Which orbitals give the best lower bound from a few operators: 5 electrons in 5 orbitals of CuNO⁺

CuNO⁺. It lies along z. Bond lengths in Å: N–O 1.17. We keep 5 electrons in 5 atom-centred combinations of ROHF/def2-SVP orbitals of the doublet, and freeze the other 38. They are 1 = px(N), 2 = px(O), 3 = py(N), 4 = py(O), 5 = s(Cu).

Let a_p and b_p remove an up and a down electron from orbital p, and E_pq = a_p†a_q + b_p†b_q. Then H = Σ h_pq E_pq + ½ Σ (pq|rs) (E_pq E_rs − δ_qr E_ps) is defined by these rounded integrals, with h_pq = h_qp and (pq|rs) = (qp|rs) = (rs|pq). Any others are set to zero. That can drop small repulsion integrals, apart from their mean field, which we add to h. With that and the rounding, this H is only a model of the active space. Energies are in millihartree.
h11 = −2613, h22 = −3095, h33 = −2668, h44 = −3093, h55 = −1191, h12 = −202, h34 = −167
(11|11) = 694, (11|22) = 380, (11|33) = 644, (11|44) = 374, (11|55) = 273, (22|22) = 821, (22|33) = 385, (22|44) = 739, (22|55) = 177, (33|33) = 739, (33|44) = 396, (33|55) = 272, (44|44) = 821, (44|55) = 177, (55|55) = 293
(12|12) = 5, (13|13) = 36, (15|15) = 8, (24|24) = 41, (34|34) = 6, (35|35) = 7
(11|12) = 7, (11|34) = −6, (22|12) = 6, (22|34) = −5, (33|12) = 7, (33|34) = −6, (44|12) = 6, (44|34) = −5, (55|12) = −5, (55|34) = −6
(12|34) = 4, (13|24) = 4

E₀ is the lowest energy of this finite-basis H for 5 electrons with total spin 1/2. ⟨H⟩ is linear in the moments γ_pq = ⟨E_pq⟩ and Γ(pq|rs) = ⟨E_pq E_rs⟩ − δ_qr γ_ps, the spin-free one- and two-electron reduced density matrices (RDMs). As H is real, we can take the state to be real, with γ_pq = γ_qp and Γ(pq|rs) = Γ(rs|pq) = Γ(qp|sr). Minimizing ⟨H⟩ over all values of the moments that meet a chosen set of necessary conditions is a semidefinite program, and gives a lower bound (the variational 2-RDM method, or bootstrap).

Our operators are the excitations E_pq, the triplet excitations M_pq = √6 b_p†a_q, the singlet pairs S_pq = b_q a_p + b_p a_q, the triplet pairs T_pq = √6 a_q a_p, the hole pairs S† and T†, and c_p = √2 a_p and c†. The square roots only clear fractions. Averaging a state over all directions of its spin leaves γ and Γ unchanged, so we always do so, for trial states too. Then γ and Γ determine the averages of our operators' products. Normal ordering gives
⟨E_pq†E_rs⟩ = δ_pr γ_qs + Γ(qp|rs)
⟨M_pq†M_rs⟩ = 3δ_pr γ_qs − Γ(qp|rs) − 2Γ(qs|rp)

The N-representability conditions that we impose are:
- Sum rules, two for the number of electrons and one for the total spin: Σ γ_pp = 5, Σ_r Γ(pq|rr) = 4γ_pq and Σ Γ(pq|qp) = −4.
- Box bounds: 0 ≤ γ_pp ≤ 2, 0 ≤ Γ(pp|qq) ≤ 4, and any other γ is within ±1 and Γ within ±2.
- ⟨A†A⟩ ≥ 0 for each single operator A above.
- The square O†O has ⟨O†O⟩ ≥ 0 for every real combination O of the operators in a chosen basis, so that their moment matrix ⟨A†B⟩ is positive semidefinite. It has a block for each type of operator, and the constant 1 counts as type E. Complete blocks give the P (S, T), Q (S†, T†) and G (E, M) conditions.

This H is small enough to diagonalize, so we do that first. To make a trial state, we take the main kets of the exact lowest state, and optimize and round their amplitudes. This trial state, which we don't normalize, gives an upper bound. In its kets, pq creates the singlet pair a_p†b_q† + a_q†b_p†, pp creates a_p†b_p†, and a lone p creates a_p†.
ψ = 20|22 34 1⟩ − 16|11 44 2⟩ + 13|22 44 1⟩ − 12|11 34 2⟩ + 11|22 33 1⟩ − 4|11 33 2⟩ + 2|13 22 4⟩
Its energy is U ≈ −9725.725, and its correlation energy, counted from the determinant of its most occupied natural orbitals, is 67. The orbitals hold 1.35, 1.65, 0.82, 1.18 and 0.00 electrons. By the gap we mean U minus the lower bound, and by a gain or loss a rise or fall of the lower bound. We also solve with complete blocks beforehand, and use that bound and E₀ to judge our progress and decide when to stop.

We start with these operators in the basis:
Complete blocks: S, S†, T, T†
The bound is then −9873.1.

A complete block is the same condition in any orbitals, but a few operators are not, and nor are the box bounds. We add up to 16 operators in these orbitals, and then start again in localized orbitals that span the same space. To set that budget, we made a first run in each set of orbitals, not shown here. Each could go past 16 operators while its gap was still large, but had to stop once it had 28 or more. They added 15 and 12 respectively. We took the smallest number, but at least 16. At each step we look for single operators or small groups that would rule out the current minimizer, and shortlist them, mainly by cheap estimates that use ψ. We try each candidate by solving again, and keep the one that raises the bound most per operator. Those that we show or work through are picked afterwards: the winner, and a sample that favours large gains and violations. Choices are made before rounding, and ties or very near ties are broken arbitrarily. Gains, losses and computed bounds follow from the rounded gaps, so a very small gain or loss shows as zero. Moments, matrix entries, weights and other diagnostics are each rounded from unrounded values, so they can disagree in the last digits, or show as zero when small. Numbers are computed in floating point unless they are called proved. Proved bounds are rounded outwards, and the windows between them come from the printed numbers, as do percentages. By the minimizer we mean the optimal moments, taken near their analytic centre if they aren't unique.

In tables, O combines the new operators, and perhaps some already in the basis, so that its square has a negative average at the minimizer.

Steps 1 to 4, showing only what we keep:
step | gap | add | O | ⟨O†O⟩ | in ψ | gain
1 | 147.4 | E11, E22, E33, E44 | E11 + E33 − 0.9 E22 − 0.9 E44 | −2.0 | 1.5 | 39.1
2 | 108.3 | E43 | E33 + 0.9 E43 − 0.8 E22 − 0.5 E44 | −0.60 | 0.22 | 52.3
3 | 56.0 | E21 | E11 + E21 − 0.7 E44 − 0.6 E22 | −0.40 | 0.16 | 21.1
4 | 34.9 | E34 | E44 − 0.9 E11 − 0.9 E33 + 0.9 E34 | −0.22 | 0.25 | 19.0

The dual solution is a certificate: it writes ⟨H⟩ as the bound plus nonnegative terms, such as weighted squares. A term's slack is its value in ψ, so the slacks add up to the gap and show where the bound, or ψ, falls short. In a tight certificate, an operator's square can therefore have a large weight only if the operator nearly annihilates ψ. A certificate's split into squares isn't unique, so squares that we quote in different places can come from different splits.

Step 5. The gap is 15.88. We try 9 candidates.
Terms with most slack, taking at most one from each block: the square of E44 − 0.78 E33 − 0.78 E11 − 0.55 E43 + … with weight 112 has 5.2; the square of S11 − 0.93 S12 + 0.4 S22 + 0.35 S33 + … with weight 10 has 3.5; the square of S44† + 0.79 S34† + 0.65 S22† + 0.58 S33† + … with weight 20 has 1.4.
As a check, we then solve for each operator not yet in block E, with these gains: the constant → 3.18; E12 → 4.88; E13 → 0.00; E14 → 0.00; E15 → 0.00; E23 → 0.00; E24 → 0.00; E25 → 0.00; E31 → 0.00; E32 → 0.00; E35 → 0.00; E41 → 0.00; E42 → 0.00; E45 → 0.00; E51 → 0.00; E52 → 0.00; E53 → 0.00; E54 → 0.00; E55 → 3.18.
The best of these is also the best of our candidates. We keep E12, which moves an electron from px(O) to px(N).

If a square averages to −v at the minimizer, forcing it up to zero should raise the bound by about kv²/2, where k is its stiffness. A new operator often gains more than that, since it allows other squares too. One extra solve gives the stiffness of every square: 1/k = gᵀ(∇²Φ)⁻¹g, where g is the gradient of that average with respect to the independent moments, and Φ = −μ Σ log det is the interior-point solver's barrier, summed over the blocks and scalar inequalities, at the central path's point with μ = gap/200.

Step 6. The gap is 11.00. We try 16 candidates, and show 7.
Slack in each block or other part of the certificate, leaving out any that rounds to zero: single operators 0.3, E 5.1, S 2.0, S† 3.1, T† 0.5.
add | lowest eigenvector of the enlarged matrix | eigenvalue −v | eigenvector's square in ψ | k | kv²/2 | gain
1 | 0.5 E44 + 0.4 E22 − 0.3 E43 − 0.7 + … | −0.017 | 0.0078 | 19000 | 2.7 | 3.82
E31, E32, E41 | 0.7 E31 + 0.6 E41 − 0.2 E32 | −0.0091 | 0.085 | 1200 | 0.05 | 0.04
E55 | 0.7 E55 − 0.4 E44 + 0.3 E21 + 0.3 E43 + … | −0.088 | 0.029 | 630 | 2.4 | 3.82
M11, M21 | 0.8 M21 + 0.5 M11 | −0.045 | 0.10 | 250 | 0.25 | 0.20
M11, M21, M43 | 0.8 M21 + 0.5 M11 + 0.2 M43 | −0.077 | 0.10 | 310 | 0.92 | 0.59
M33, M34, M43 | 0.8 M43 + 0.5 M33 − 0.1 M34 | −0.020 | 0.014 | 280 | 0.06 | 0.06
M33, M43 | 0.9 M43 + 0.5 M33 | −0.0050 | 0.028 | 260 | <0.01 | 0.00
We keep the constant.

Step 7. The gap is 7.18. We try 10 candidates, and show 4.
Slack by part: single operators 0.4, E 2.7, S 1.0, S† 2.4, T† 0.7.
Terms with most slack: the square of E44 + 0.87 E22 − 0.62 E33 − 1.3 + … with weight 149 has 2.3; the square of S13† + 0.46 S14† + 0.27 S23† + 0.21 S24† with weight 28 has 1.3.
Gains from some candidates: E31, E32, E41 and E42 → 0.18; M11, M21, M33 and M43 → 0.43; M11, M21 and M43 → 0.02; M35 and M45 → 0.15.
A larger group can help where its members can't. So when progress is slow, we may also add many of a block's operators at once, and repeatedly drop those that the certificate needs least. Of the groups along the way that are small enough for one step (never over 14) and keep over 15% of the gain that the pruning starts with, we take the one that gains most per operator. Blocks that are hardly violated or lack fewer than four operators are left out. A dash means that the operators added gain too little to be worth pruning, or that pruning left no such group.
block | lowest eigenvalue if complete | missing operators | gain from all | group left by pruning | its gain | per operator
E | −0.031 | 17 | 0.59 | E13, E14, E23, E31, E32, E41, E42 | 0.40 | 0.057
M | −0.089 | 25 | 1.26 | M11, M21, M33, M35, M43, M45 | 0.83 | 0.14
We keep M11, M21, M33, M35, M43 and M45.

With 15 operators added, the bound is −9732.08 and the gap is 6.35. We stop here, because little is left to gain in this way.

The sum-of-squares certificate for the conditions that we chose, rounded to rational numbers and verified in exact arithmetic, proves E₀ ≥ −9732.08. These are some of its main squares:
weight | operator | slack
164 | E44 + 0.88 E22 − 0.48 E33 − 1.53 + … | 2.3
59 | T23† − 0.38 T14† + 0.38 T24† + 0.33 T13† | 0.02
27 | S44† + 0.98 S34† + 0.57 S33† − 0.08 S12† + … | 0.1
The operator T23† + 0.7 T13† puts an electron into the bonding combination of px(O) and px(N), φ2 + 0.7φ1 (where φ_p is orbital p), which already holds 1.97 electrons. So its square averages to only 0.10 in ψ, against 0.76 for T23† alone.
The operator S34† + 0.8 S33† puts an electron into the bonding combination of py(O) and py(N), φ4 + 0.8φ3, which already holds 1.90 electrons. So its square averages to only 0.19 in ψ, against 1.3 for S34† alone.

With the trial state, we have proved −9732.08 ≤ E₀ ≤ −9725.72, a window of 6.36, or 9.5% of ψ's correlation energy. Our earlier diagonalization gave E₀ ≈ −9726.29, so the lower bound is off by 5.79 and the upper by 0.57.

Now take localized orbitals. In terms of the first set of orbitals χ, they are:
1 = πx(N–O) ≈ 0.58χ1 + 0.82χ2
2 = πy(N–O) ≈ 0.63χ3 + 0.78χ4
3 = πx*(N–O) ≈ 0.82χ1 − 0.58χ2
4 = s(Cu) ≈ χ5
5 = πy*(N–O) ≈ 0.78χ3 − 0.63χ4
The integrals are rounded afresh, so E₀ may change a little:
h11 = −3124, h22 = −3089, h33 = −2584, h44 = −1192, h55 = −2670, h13 = 160, h25 = 171
(11|11) = 628, (11|22) = 565, (11|33) = 543, (11|44) = 204, (11|55) = 536, (22|22) = 601, (22|33) = 505, (22|44) = 208, (22|55) = 573, (33|33) = 561, (33|44) = 246, (33|55) = 536, (44|44) = 293, (44|55) = 241, (55|55) = 605
(12|12) = 24, (13|13) = 168, (14|14) = 2, (15|15) = 17, (23|23) = 15, (24|24) = 2, (25|25) = 183, (34|34) = 6, (35|35) = 22, (45|45) = 5
(11|13) = −85, (11|25) = −71, (22|13) = −54, (22|25) = −61, (33|13) = 30, (33|25) = 28, (44|13) = 44, (44|25) = 45, (55|13) = 8, (55|25) = 19
(12|15) = −7, (12|23) = −4, (12|35) = 19, (13|25) = 143, (14|34) = 3, (15|23) = 16, (15|35) = 2, (23|35) = 4, (24|45) = 3

As before, we first diagonalize H, solve with complete blocks, and make a trial state:
ψ = 50|11 22 3⟩ − 9|11 55 3⟩ + 5|25 33 1⟩ − 2|11 23 5⟩ − 2|33 55 1⟩ − |12 33 5⟩
Its energy is U ≈ −9722.075, and its correlation energy, counted from its first ket, is 66. The orbitals hold 1.98, 1.91, 1.02, 0.00 and 0.09 electrons.

With the same starting basis, the bound is −9860.7.

Step 1. The gap is 138.6. We try 22 candidates, and show 8.
Terms with most slack: the square of T12† + 0.47 T35† + 0.06 T15† − 0.05 T23† with weight 113 has 46; the square of S22† + 0.46 S55† + 0.24 S25† + 0.1 S11† + … with weight 74 has 22.
(a) The minimizer has γ22 = 1.805 (1.91 in ψ), Γ(22|22) = 1.805, Γ(22|25) = 0.136, Γ(22|55) = 0.74 and Γ(25|52) = −0.37. For O = M22 + 0.1 M52,
⟨O†O⟩ = [3γ22 − 3Γ(22|22)] + 0.01[3γ22 − 2Γ(22|55) − Γ(25|52)] − 0.6Γ(22|25) = 0.000 + 0.043 − 0.082 = −0.039, against 0.11 in ψ.
Adding M22 and M52 would give the enlarged matrix the lowest eigenvalue −0.039, whose eigenvector's square has stiffness 140, which suggests a gain of 0.1. They gain 0.8.
(b) The minimizer has Γ(13|25) = −0.84 (−0.21 in ψ; coefficient 286 in ⟨H⟩, counting every term with this moment) and Γ(25|52) = −0.37 (0.02 in ψ; coefficient 183 in ⟨H⟩). For A = E25, B = E13, C = E31 and D = E52,
⟨A†A⟩ = γ55 + Γ(25|52) = 0.18
⟨A†B⟩ = Γ(13|52) = −0.01, ⟨B†B⟩ = γ33 + Γ(13|31) = 0.22
⟨A†C⟩ = Γ(13|25) = −0.84, ⟨B†C⟩ = Γ(13|13) = −0.39, ⟨C†C⟩ = γ11 + Γ(13|31) = 1.35
⟨A†D⟩ = Γ(25|25) = −0.45, ⟨B†D⟩ = Γ(13|25) = −0.84, ⟨C†D⟩ = Γ(13|52) = −0.01, ⟨D†D⟩ = γ22 + Γ(25|52) = 1.43
So O = A + 0.9B + 0.6C + 0.6D has ⟨O†O⟩ = −1.5, against 0.40 in ψ.
Adding E13, E25, E31 and E52 would give eigenvalue −0.61 and stiffness 440, so we expect 82. They gain 106.2.
Gains from other candidates: E13 and E52 → 16.2; E25 and E31 → 24.5; E25, E31 and E52 → 48.1; M11 and M31 → 1.7; M12 and M32 → 3.2; M22 and M25 → 0.6.
We keep E13, E25, E31 and E52. To see why E25 and E52 go together, note that E25|11 55 3⟩ = E52|11 22 3⟩. These kets have amplitudes −9 and 50 in ψ, so they cancel in E25 + 0.18 E52. Its square averages to 0.052 in ψ, against 0.11 for E25 alone. The new certificate has E52 in the square of E25 + 0.76 E13 + 0.37 E31 + 0.37 E52, with weight 171, and its cross terms with E52 supply 96 of the coefficient 286 of Γ(13|25) in ⟨H⟩.

Step 2. The gap is 32.4. We try 15 candidates, and show 6.
add | eigenvector | −v | in ψ | k | kv²/2 | gain
1 | 0.6 E25 + 0.6 E13 + 0.3 E52 − 0.3 + … | −0.13 | 0.15 | 720 | 6.1 | 12.1
E11 | 0.6 E25 + 0.6 E13 + 0.3 E52 − 0.2 E11 + … | −0.19 | 0.23 | 330 | 6.0 | 15.0
E22 | 0.6 E13 + 0.6 E25 + 0.3 E31 − 0.2 E22 + … | −0.19 | 0.22 | 350 | 6.3 | 14.8
E55 | 0.7 E13 + 0.5 E25 + 0.3 E52 − 0.3 E55 + … | −0.042 | 0.088 | 1100 | 1.0 | 2.3
M11, M13 | 0.8 M11 + 0.6 M13 | −0.13 | 0.075 | 80 | 0.7 | 1.0
M11, M31 | M11 + 0.2 M31 | −0.13 | 0.20 | 110 | 0.9 | 1.3
We keep E11, which counts the electrons in πx(N–O). The new certificate has E11 in the square of E25 + 0.7 E13 + 0.3 E52 − 0.06 E11 + …, with weight 200, and its cross terms with E11 supply −31 of the coefficient −142 of Γ(11|25) in ⟨H⟩.

Step 3. The gap is 17.43. We try 22 candidates.
Terms with most slack: the square of E25 + 0.7 E13 + 0.3 E52 + 0.3 E31 + … with weight 200 has 7.8; the square of S33 + 0.51 S55 + 0.29 S44 + 0.19 S13 + … with weight 10 has 1.7.
As a check, we then solve for each operator not yet in block E, with these gains: the constant → 7.83; E12 → 0.00; E14 → 0.00; E15 → 0.00; E21 → 0.00; E22 → 0.09; E23 → 0.00; E24 → 0.00; E32 → 0.00; E33 → 3.11; E34 → 0.00; E35 → 0.00; E41 → 0.00; E42 → 0.00; E43 → 0.00; E44 → 1.30; E45 → 0.00; E51 → 0.00; E53 → 0.00; E54 → 0.00; E55 → 0.19.
The best of these is also the best of our candidates. We keep the constant.

Step 4. The gap is 9.60. We try 15 candidates, and show 7.
Slack by part: single operators 0.2, E 4.2, S 1.6, S† 3.3, T† 0.3.
add | eigenvector | −v | in ψ | k | kv²/2 | gain
E22 | 0.6 E25 + 0.5 E13 − 0.2 E22 + 0.5 + … | −0.0066 | 0.0067 | 39000 | 0.85 | 1.66
M11, M13, M22 | 0.7 M22 + 0.6 M11 + 0.4 M13 | −0.070 | 0.057 | 250 | 0.61 | 0.53
M11, M22 | 0.7 M22 + 0.7 M11 | −0.035 | 0.063 | 290 | 0.18 | 0.19
M11, M22, M25 | 0.8 M22 + 0.6 M11 + 0.3 M25 | −0.060 | 0.056 | 250 | 0.45 | 0.47
M14, M34 | 0.8 M34 − 0.6 M14 | −0.026 | 0 | 170 | 0.06 | 0.08
M22, M25 | 0.9 M22 + 0.4 M25 | −0.0073 | 0.065 | 130 | <0.01 | 0.00
M24, M54 | 0.9 M54 − 0.3 M24 | −0.0079 | 0 | 180 | 0.01 | 0.00
We keep E22, which counts the electrons in πy(N–O).

Step 5. The gap is 7.94. We try 13 candidates, and show 6.
Terms with most slack: the square of E25 + 0.74 E13 − 0.32 E11 + 0.85 + … with weight 238 has 2.5; the square of S12† + 0.52 S15† + 0.36 S23† + 0.33 S35† with weight 35 has 1.4; the square of S33 + 0.69 S55 + 0.37 S44 + 0.14 S13 + … with weight 7.4 has 1.0.
add | eigenvector | −v | in ψ | k | kv²/2 | gain
E44 | 0.7 E25 + 0.6 E44 + 0.3 E13 + 0.2 E52 + … | −0.028 | 0.0084 | 1200 | 0.47 | 0.49
E55 | 0.7 E13 − 0.2 E55 − 0.2 E22 + 0.6 + … | −0.012 | 0.010 | 6500 | 0.47 | 0.88
M11, M13, M22 | 0.7 M11 + 0.5 M22 + 0.4 M13 | −0.071 | 0.058 | 250 | 0.63 | 0.60
M11, M22, M25 | 0.8 M11 + 0.6 M22 + 0.1 M25 | −0.034 | 0.059 | 300 | 0.17 | 0.21
M14, M34 | 0.8 M34 − 0.5 M14 | −0.033 | 0 | 160 | 0.09 | 0.06
M24, M54 | 0.9 M54 − 0.5 M24 | −0.029 | 0 | 290 | 0.12 | 0.16
We keep E55, which counts the electrons in πy*(N–O). The sum E22 + E55 counts the electrons in πy(N–O) and πy*(N–O) together, and that number fluctuates much less than its parts: its variance is 0 in ψ, against 0.15 for E55 alone. The new certificate has E55 in the square of E13 + 0.5 E25 − 0.38 E22 − 0.25 E55 + 1.46 + …, with weight 54.

Step 6. The gap is 7.06. We try 17 candidates, and show 7.
add | eigenvector | −v | in ψ | k | kv²/2 | gain
E15, E35 | 0.9 E15 + 0.4 E35 | −0.019 | 0.014 | 900 | 0.16 | 0.19
E15, E35, E51 | 0.9 E15 + 0.4 E35 + 0.03 E51 | −0.021 | 0.016 | 910 | 0.20 | 0.23
E23, E53 | E23 + 0.3 E53 | −0.012 | 0.088 | 1100 | 0.08 | 0.06
E33 | 0.8 E25 − 0.3 E13 − 0.2 E33 + 0.3 + … | −0.0031 | 0.014 | 12000 | 0.06 | 0.14
M11, M13, M22 | 0.7 M11 + 0.6 M22 + 0.4 M13 | −0.056 | 0.057 | 290 | 0.45 | 0.37
M14, M34 | 0.9 M34 − 0.5 M14 | −0.0068 | 0 | 510 | 0.01 | 0.03
M24, M54 | 0.8 M54 − 0.6 M24 | −0.018 | 0 | 320 | 0.05 | 0.08
We keep E33, which counts the electrons in πx*(N–O). The sum E11 + E33 counts the electrons in πx(N–O) and πx*(N–O) together, and that number fluctuates much less than its parts: its variance is 0 in ψ, against 0.024 for E33 alone. The new certificate has E33 in the square of E25 + 0.57 E13 − 0.32 E11 − 0.08 E33 + 1.08 + …, with weight 144.

Step 7. The gap is 6.92. We try 12 candidates, and show 6.
Slack by part: single operators 0.3, E 2.3, S 0.8, S† 2.8, T† 0.7.
add | eigenvector | −v | in ψ | k | kv²/2 | gain
E15, E32, E35 | 0.9 E15 + 0.5 E35 + 0.08 E32 | −0.028 | 0.029 | 780 | 0.31 | 0.31
E15, E35 | 0.9 E15 + 0.4 E35 | −0.021 | 0.014 | 880 | 0.19 | 0.22
E23, E53 | E23 + 0.3 E53 | −0.011 | 0.089 | 1100 | 0.07 | 0.04
M11, M13, M22 | 0.6 M11 + 0.6 M22 + 0.5 M13 | −0.060 | 0.057 | 330 | 0.59 | 0.40
M11, M22, M25 | 0.7 M11 + 0.6 M22 + 0.2 M25 | −0.023 | 0.058 | 310 | 0.08 | 0.07
M24, M54 | M54 − 0.3 M24 | −0.0015 | 0 | 1900 | <0.01 | 0.01
We keep M11, M13 and M22. The new certificate has M22 in the square of M22 + 0.9 M11 + 0.79 M13, with weight 4.7.

With 12 operators added, the bound is −9728.60 and the gap is 6.52. We stop here, because little is left to gain in this way.

The sum-of-squares certificate for the conditions that we chose, rounded to rational numbers and verified in exact arithmetic, proves E₀ ≥ −9728.60. These are some of its main squares:
weight | operator | slack
239 | E25 + 0.74 E13 − 0.36 E11 + 1.18 + … | 2.2
111 | S12† + 0.22 S35† − 0.06 S23† − 0.05 S15† | 0.7
51 | S22† − 0.31 S25† + 0.19 S55† + 0.03 S33† + … | 0.1
Since E13 puts an electron into the nearly full πx(N–O), it nearly annihilates ψ, and its square averages to only 0.025 there.

With the trial state, we have proved −9728.60 ≤ E₀ ≤ −9722.07, a window of 6.53, or 10% of ψ's correlation energy. Our earlier diagonalization gave E₀ ≈ −9722.89, so the lower bound is off by 5.71 and the upper by 0.82.

Each set of orbitals has its own trial state, and complete blocks would leave them gaps of 5.82 and 5.85. So to compare them, we give how far each gap is above that:
operators added, at most | atom-centred orbitals | localized orbitals
0 | 141.6 | 132.7
3 | 141.6 | 132.7
6 | 29.1 | 3.75
9 | 1.36 | 1.07
12 | 1.36 | 0.67
15 | 0.53 | 0.67
The search in localized orbitals stopped at 12 operators, so its column can't improve beyond that.